Onsager's lower bound for Cs²¹⁺

Cs²¹⁺ (selenium-like caesium) has 34 electrons and a fixed nucleus, with H = Σᵢ(−½∇ᵢ² − 55/rᵢ) + W (continuum, nonrelativistic, atomic units), where W sums 1/rᵢⱼ over 561 pairs. Bound its lowest energy E by replacing W with a one-electron potential.

Bounds are rounded outwards (lower ones down, upper ones up). Gaps and percentages come from the printed numbers.

The Hartree–Fock determinant [Ar] 3d¹⁰ 4s² 4p⁴ ³P gives E ≤ −7364. Its repulsion, 1968, is a spherical Hartree energy of 2132 less X = 164 for exchange and self-interaction. Dropping W leaves hydrogenic shells with 2, 8, 18 and 6 electrons, so E ≥ −55²(2/2 + 8/8 + 18/18 + 6/32) ≥ −9643.

Smear each electron into a unit cloud ∝ exp(−|x − xᵢ|²/s²). By Newton's theorem two clouds repel by at most 1/rᵢⱼ, and the 34 clouds minus any screening charge σ have positive Coulomb energy, a square that we drop. If σ is a sum of Gaussians with charges q and radii a,

W ≥ Σᵢu(rᵢ) − D,  u(r) = Σq erf(r/√(a² + s²))/r − 1/(√(2π)s),  D = ΣΣqq′/√(π(a² + a′²)).

The electrons are now independent, so E is at least the sum of the 34 lowest levels of −½∇² − 55/r + u, less D. One Gaussian, with q = 29.9, a = 0.19 and s = 0.063, makes u = 29.9 erf(r/√0.040069)/r − 1/(0.063√(2π)) and D = 29.9²/(0.19√(2π)) ≤ 1877.15. Sturm counts bound the levels from below, per electron: 1s² −1351.66, 2s² −233.19, 2p⁶ −228.64, 3s² −68.17, 3p⁶ −63.74, 3d¹⁰ −53.33, 4s² −35.46, 4p⁴ −33.74, so E ≥ −5799.50 − 1877.15 ≥ −7677.

Mean radii run from 0.028 to 0.66, so let each electron take, at each r, the allowed s that makes u largest. Each row refits the parameters (the first four rows start from the later ones), and its gap is measured from −7364.

Gaussians in σ | total charge | allowed widths | E ≥ | gap | gap/X | seconds
1 | 29.9 | 0.063 | −7677 | 313 | 1.91 | 0.5
4 | 33.95 | 0.056 | −7625 | 261 | 1.59 | 0.5
4 | 34.1 | 0.035, 0.095 | −7556 | 192 | 1.17 | 0.5
4 | 34.01 | 0.031, 0.068, 0.15 | −7540 | 176 | 1.07 | 0.7
1 | 28.6 | all | −7614 | 250 | 1.52 | 0.3
2 | 32.2 | all | −7527 | 163 | 0.994 | 0.4
3 | 33.5 | all | −7520 | 156 | 0.951 | 1
4 | 33.9 | all | −7518 | 154 | 0.939 | 1

Of the first row's gap, more Gaussians alone remove 17%, free widths alone 20%, and both 51%.

With the single width 0.056, (q, a) = (0.85, 0.058), (6.4, 0.084), (17.7, 0.22), (9, 0.51) gives D ≤ 1974.71 and, per electron, the lower bounds 1s² −1331.73, 2s² −226.90, 2p⁶ −219.48, 3s² −66.51, 3p⁶ −62.18, 3d¹⁰ −52.57, 4s² −31.73, 4p⁴ −30.01, so E ≥ −5649.44 − 1974.71 ≥ −7625.

The last row's (q, a) = (1.7, 0.027), (6, 0.078), (17.1, 0.22), (9.1, 0.53) gives D ≤ 2056.71 (the unrounded sum of self-energies near 42.7, 184, 530, 62.3 and cross terms near 139, 148, 32.9, 496, 115, 306). At a few radii, with one term for each Gaussian and the smeared electron's self-energy last, adding the terms as rounded:

r | best s | u(r) | screened charge 55 − ru
0.02 | 0.020 | 51 + 82 + 87 + 19 − 20 = 219 | 50.6
0.05 | 0.029 | 31.5 + 72.5 + 85.5 + 19.3 − 13.8 = 195.0 | 45.3
0.1 | 0.045 | 16.9 + 53.0 + 80.6 + 19.1 − 8.9 = 160.7 | 38.9
0.2 | 0.074 | 8.5 + 29.7 + 66.4 + 18.3 − 5.4 = 117.5 | 31.5
0.5 | 0.18 | 3.40 + 12.00 + 33.76 + 14.44 − 2.22 = 61.38 | 24.3
1 | 0.41 | 1.70 + 6.00 + 17.06 + 8.78 − 0.97 = 32.57 | 22.4

Its lowest levels, beside those of the bare nucleus:

subshell | electrons | −55²/2n² | level ≥ | running sum
1s | 2 | −1513 | −1299.15 | −2598.30
2s | 2 | −378 | −221.25 | −3040.80
2p | 6 | −378 | −211.11 | −4307.46
3s | 2 | −168 | −64.09 | −4435.64
3p | 6 | −168 | −59.61 | −4793.30
3d | 10 | −168 | −51.14 | −5304.70
4s | 2 | −94.5 | −27.21 | −5359.12
4p | 4 | −94.5 | −25.41 | −5460.76

So E ≥ −5460.76 − 2056.71 ≥ −7518, and the gap of 154 is 2.1% of the upper bound's size and 7.8% of the repulsion. Deleting each Gaussian in turn, without refitting, costs 43, 223, 600 and 65.

Evaluating each step in the determinant splits the gap (uncertified):

source | first row | last row
smearing | 148.4 | 67.5
square: clouds about their spherical mean | 109.8 | 83.7
square: that mean minus σ | 45.3 | 0.2
the rest: orbital relaxation, mesh and rounding | 9.5 | 2.6

The hole energy, u minus the potential of σ, stands in for exchange. Per electron:

orbital | ⟨r⟩ | s there | exchange | hole energy | ratio
1s | 0.028 | 0.022 | −19.0 | −28.8 | 1.5
2s | 0.12 | 0.051 | −7.51 | −13.1 | 1.7
2p | 0.10 | 0.045 | −7.41 | −14.6 | 2.0
3s | 0.31 | 0.11 | −3.56 | −6.37 | 1.8
3p | 0.30 | 0.10 | −3.40 | −6.66 | 2.0
3d | 0.27 | 0.094 | −3.14 | −6.92 | 2.2
4s | 0.66 | 0.25 | −1.31 | −2.89 | 2.2
4p | 0.66 | 0.25 | −1.23 | −2.88 | 2.3

Summed over the determinant's electrons, hole energies overshoot exchange by 20, 54, 63 and 9.8 in shells n = 1, 2, 3 and 4. The gap is 6.3 times the 4p orbital's binding energy, 24.4, far too coarse for ionization energies.